Sturmian bounds for HeH₈⁹⁺ as a centred tetrahedron with a larger concentric tetrahedron

Nucleus 1 (charge 2) is at the origin; nuclei 2–5 (charge 1) are 0.8 from the origin along (1,1,1), (1,−1,−1), (−1,1,−1) and (−1,−1,1); nuclei 6–9 (charge 1) are 1.6 from the origin along (1,1,1), (1,−1,−1), (−1,1,−1) and (−1,−1,1). They are held fixed. An electron in ℝ³, at distances r₁, …, r₉ from them, has H = −½Δ − 2/r₁ − 1/r₂ − … − 1/r₉ in atomic units. We enclose its ground energy E.

Bounds are rounded outwards (lower ones down, upper ones up), and the ratios Mv/v up for E's lower bound and down for its upper one. Gaps and percentages of −E come from the printed bounds.

The point group Td makes the sites within {2–5} and {6–9} equivalent. The table gives the distances Rᵢⱼ, the potential of the other charges Zⱼ, and ⟨H⟩ (rounded up) in each nucleus's own 1s orbital. Distances, overlaps and matrices are shown rounded, but used unrounded.
site | to 1 | to 2–5 | to 6–9 | Σ Zⱼ/Rᵢⱼ | 1s energy
1 | – | 0.8 (×4) | 1.6 (×4) | 7.50 | −8.95
2 | 0.8 | 1.31 (×3) | 0.8, 2.01 (×3) | 7.54 | −6.20
6 | 1.6 | 0.8, 2.01 (×3) | 2.61 (×3) | 5.14 | −4.94
Site 1 gives E ≤ −8.95, and merging all 10 units of charge gives E ≥ −50.

In the inner product of −½Δ + k²/2, k/rᵢ = Σₙ Pᵢₙ/n, where Pᵢₙ projects on the n² Sturmians of shell n about site i (hydrogen orbitals, all with exponent k). So H ≥ −k²/2 exactly when K = Σ ZᵢPᵢₙ/n is at most k (Birman–Schwinger). Past shell N, replacing 1/n by 1/(N+1) raises K and gives a lower bound on E, while replacing it by 0 gives an upper bound. As Σₙ Pᵢₙ = 1, either leaves a finite matrix.

For N = 1, K ≤ 5 + ½Σ ZᵢPᵢ₁, and that sum's nonzero eigenvalues are those of Mᵢⱼ = S(Rᵢⱼ)Zⱼ, with the overlap S(R) = (1+kR)e^(−kR). For a positive v, the top one lies between the least and greatest (Mv)ᵢ/vᵢ (Collatz–Wielandt). At k = 6.1, S(0.8) = 0.045, S(1.31) = 0.0031, S(1.6) = 0.00062 and the rest are under 0.0005. Here are M, with its columns summed over equivalent sites, and a v:
M | 1 | 2–5 | 6–9 | v | Mv/v
1 | 2 | 0.179 | 0.002 | 1 | 2.182
2 | 0.089 | 1.009 | 0.045 | 1 | 1.144
6 | 0.001 | 0.045 | 1.000 | 1 | 1.047
So K ≤ 5 + 2.182/2 ≤ 6.1, and E ≥ −18.605.
For the upper bound, K ≥ Σ ZᵢPᵢ₁. At k = 2.75, S(0.8) = 0.355, S(1.31) = 0.126, S(1.6) = 0.066, S(2.01) = 0.026 and S(2.61) = 0.0062. Here are M, with its columns summed over equivalent sites, and a v:
M | 1 | 2–5 | 6–9 | v | Mv/v
1 | 2 | 1.418 | 0.265 | 6 | 2.753
2 | 0.709 | 1.379 | 0.432 | 3 | 2.941
6 | 0.133 | 0.432 | 1.019 | 1 | 3.109
So K reaches 2.753 ≥ 2.75, and E ≤ −3.78125.

More shells, with k tuned, give these bounds in interval arithmetic. Only functions invariant under Td are needed, as the ground state is positive.
N | functions | tail 10/(N+1) | lower | upper | gap/(−E) | time
1 | 3 | 5 | −18.1 | −3.9 | 154% | 20 ms
2 | 8 | 10/3 | −11.7 | −5.8 | 64% | 10 ms
3 | 15 | 5/2 | −9.97 | −7.31 | 29% | 10 ms
4 | 27 | 2 | −9.47 | −8.24 | 13% | 10 ms
6 | 65 | 10/7 | −9.28 | −9.07 | 2.3% | 20 ms
8 | 128 | 10/9 | −9.239 | −9.169 | 0.76% | 30 ms
12 | 350 | 10/13 | −9.222 | −9.200 | 0.24% | 0.1 s
16 | 743 | 10/17 | −9.2178 | −9.2078 | 0.11% | 0.5 s
20 | 1354 | 10/21 | −9.2161 | −9.2106 | 0.060% | 1.9 s
From N = 12 to 20 the gap falls like N^−2.7. The upper bound passes site 1's −8.95 by N = 6. An uncertified Ritz calculation in 396 Gaussians gives −9.2138.

A cut only misprices the weight beyond it. Here, uncertified, are the N = 20 trial state's weights ⟨Pᵢₙ⟩ in percent, the Gaussians' ⟨1/rᵢ⟩ = −∂E/∂Zᵢ, and the same derivative of the N = 2 lower bound.
site | n=1 | 2 | 3 | 4 | 5 | 6 | 7 | n>7 | ⟨1/rᵢ⟩ | at N=2
1 | 67.6 | 28.3 | 3.2 | 0.7 | 0.1 | <0.1 | <0.1 | 0.1 | 2.33 | 4.02
2 | 10.2 | 31.1 | 39.8 | 14.8 | 1.5 | 0.9 | 0.4 | 1.3 | 1.21 | 1.62
6 | 0.3 | 2.6 | 11.8 | 27.7 | 31.5 | 15.1 | 4.1 | 6.9 | 0.630 | 1.40
So ⟨−½Δ⟩ ≈ −9.214 + 2×2.33 + 4×1.21 + 4×0.630 ≈ 2.8. Cutting only some sites from 16 shells to 2 drops the lower bound from −9.218 to −10.85 for {6–9} (18% of −E), −9.497 for {2–5} (3.0%) and −9.225 for {1} (0.076%).

Changing the charge of {1}, at N = 16:
charge | E
0.5 | [−6.3771, −6.3749]
1 | [−7.1946, −7.1919]
1.5 | [−8.1329, −8.1280]
2 | [−9.2178, −9.2078]
2.5 | [−10.477, −10.456]
3 | [−11.934, −11.896]
E is concave in it, with slope −⟨1/r₁⟩. So the chords from 2 to 1.5 and 2.5 prove 2.1 ≤ ⟨1/r₁⟩ ≤ 2.54.